Enclosing the natural occupation numbers of triplet KAs

KAs has a bond of 3.15 Å, with z pointing from K to As. Ĥ is the Coulomb Hamiltonian of 6 electrons (46 more are frozen) in 9 orbitals: 12σ² 13σ² 6π² of Hartree–Fock (ROHF) in def2-TZVP, and the 5 virtual combinations with the largest summed exchange integrals with them. Its rounded integrals define a finite-basis problem, not the continuum one. Energies are in mEh, with totals counted from E(ROHF) = −2833.352 Eh. The spin-averaged Fock levels are 12σ −594 (91% on As), 13σ −208 (91% on As), 6π −68 (98% on As), 7π 853, 14σ 854 and 2δ 880. Percentages are uncertified weights of orbitals on atoms and, below, of vectors in excitations i → a of the ROHF determinant (only the largest are listed).

ψ is the lowest of 852 ³A₂ states (in C₂v), and n₁ ≥ … ≥ n₉ are the eigenvalues of its spin-summed one-electron density matrix. Given sharp floors L under its energy and β under the next level, bound them from the energies E and occupations of trial states φ: configuration interaction truncated by excitation rank. Bounds are rounded outwards. Widths are taken from the printed bounds; other table entries, intermediate steps and diagnostics use unrounded values.

As an exception, sums of occupations come from their rounded bounds. The margin (±) from Weyl's inequality is rounded up.

The second ³A₂ level (54% 13σ → 14σ), rounded down, is β = 638. A verified Cholesky factorization of Ĥ − β plus a rank-one term proves that only ψ lies below it (this step needs the whole matrix, and is not timed below). A converged Temple bound gives L ≈ −50.435. By Eckart, the angle between φ and ψ has sin²θ ≤ (E − L)/(β − L). Half of any orbital's occupation is a probability, sin²α, and no measurement separates two states by more than their angle, so α moves by at most θ. By min–max this holds for each n_k.

CISD lies 1.1293 above L, so θ ≤ arcsin √(1.1293/688.435) ≈ 0.04052. Its n₅ = 0.00963 has α = 0.0694, so ψ's lies between 2 sin²(0.0694 − θ) and 2 sin²(0.0694 + θ), in [0.001, 0.025]. Its n₂ = 1.9775 has α = 1.4646, so ψ's lies between 2 sin²(1.4646 − θ) and 2 sin²(1.4646 + θ), in [1.957, 1.992]. Weyl's inequality with the trace distance gives only n₅ = 0.0096 ± 0.0811, which does not even prove it positive. The last column divides by the uncertified true n₅ = 0.0103.
φ | dimension | ms to find φ | E − L | θ ≤ | true θ (uncertified) | n₂ of φ | of ψ | n₅ of φ | of ψ | width/n₅
ROHF | 1 | <0.1 | 50.4 | 0.275 | 0.18 | 2 | [1.853, 2] | 0 | [0, 0.147] | 14
CIS | 15 | 0.4 | 39.4 | 0.242 | 0.16 | 1.9905 | [1.813, 2] | 0.0058 | [0, 0.170] | 17
CISD | 108 | 2 | 1.13 | 0.0406 | 0.020 | 1.9775 | [1.957, 1.992] | 0.0096 | [0.001, 0.025] | 2.3
CISDT | 398 | 15 | 0.274 | 0.0200 | 0.0094 | 1.9764 | [1.966, 1.985] | 0.0101 | [0.005, 0.017] | 1.2
CISDTQ | 720 | 65 | 0.00290 | 0.00206 | 0.00083 | 1.9761 | [1.9751, 1.9770] | 0.0103 | [0.0096, 0.0109] | 0.13
CISDTQ5 | 840 | 94 | 0.000157 | 0.000478 | 0.00017 | 1.9761 | [1.97584, 1.97627] | 0.0103 | [0.01013, 0.01041] | 0.027

With CISDTQ5's θ ≤ 0.000478:
occupation | φ's natural orbital | in φ | α | in ψ
n₁ | 73% 13σ | 1.98095 | 1.47306 | [1.98076, 1.98114]
n₂ | 73% 12σ | 1.97606 | 1.46116 | [1.97584, 1.97627]
n₃, n₄ | 100% 6π | 0.99827 | 0.78453 | [0.9973, 0.9993]
n₅ | 100% 14σ | 0.01027 | 0.07173 | [0.01013, 0.01041]
n₆, n₇ | 100% 7π | 0.00958 | 0.06925 | [0.00944, 0.00971]
n₈, n₉ | 100% 2δ | 0.00851 | 0.06529 | [0.00839, 0.00864]

The weak occupations, from n₅ on, add up to [0.0457, 0.0472], while 6 less the others gives [0.0439, 0.0488]. Between 0.02 and 1.98, a common rule for choosing active orbitals, lie n₂ to n₄, and provably no others. Lowering L by 0.1 would widen n₅ to [0.0071, 0.0141], by 1 to [0.002, 0.025] and by 10 to [0, 0.073].

Varying K–As, with new orbitals, CISDTQ5 gives:
K–As | E − L | β − L | θ ≤ | n₂ of φ | of ψ | n₅ of φ | of ψ
2.70 Å | 0.000158 | 697 | 0.000476 | 1.9773 (12σ) | [1.97708, 1.97749] | 0.0099 (7π) | [0.00977, 0.01005]
3.15 Å | 0.000157 | 688 | 0.000478 | 1.9761 (12σ) | [1.97584, 1.97627] | 0.0103 (14σ) | [0.01013, 0.01041]
3.70 Å | 0.000145 | 674 | 0.000465 | 1.9752 (12σ) | [1.97500, 1.97542] | 0.0108 (14σ) | [0.01069, 0.01097]
4.30 Å | 0.000135 | 660 | 0.000452 | 1.9750 (12σ) | [1.97482, 1.97523] | 0.0112 (14σ) | [0.01102, 0.01130]
5.00 Å | 0.000126 | 659 | 0.000438 | 1.9753 (12σ) | [1.97513, 1.97552] | 0.0110 (14σ) | [0.01088, 0.01115]

So n₅ rises at each step up to 4.30 Å.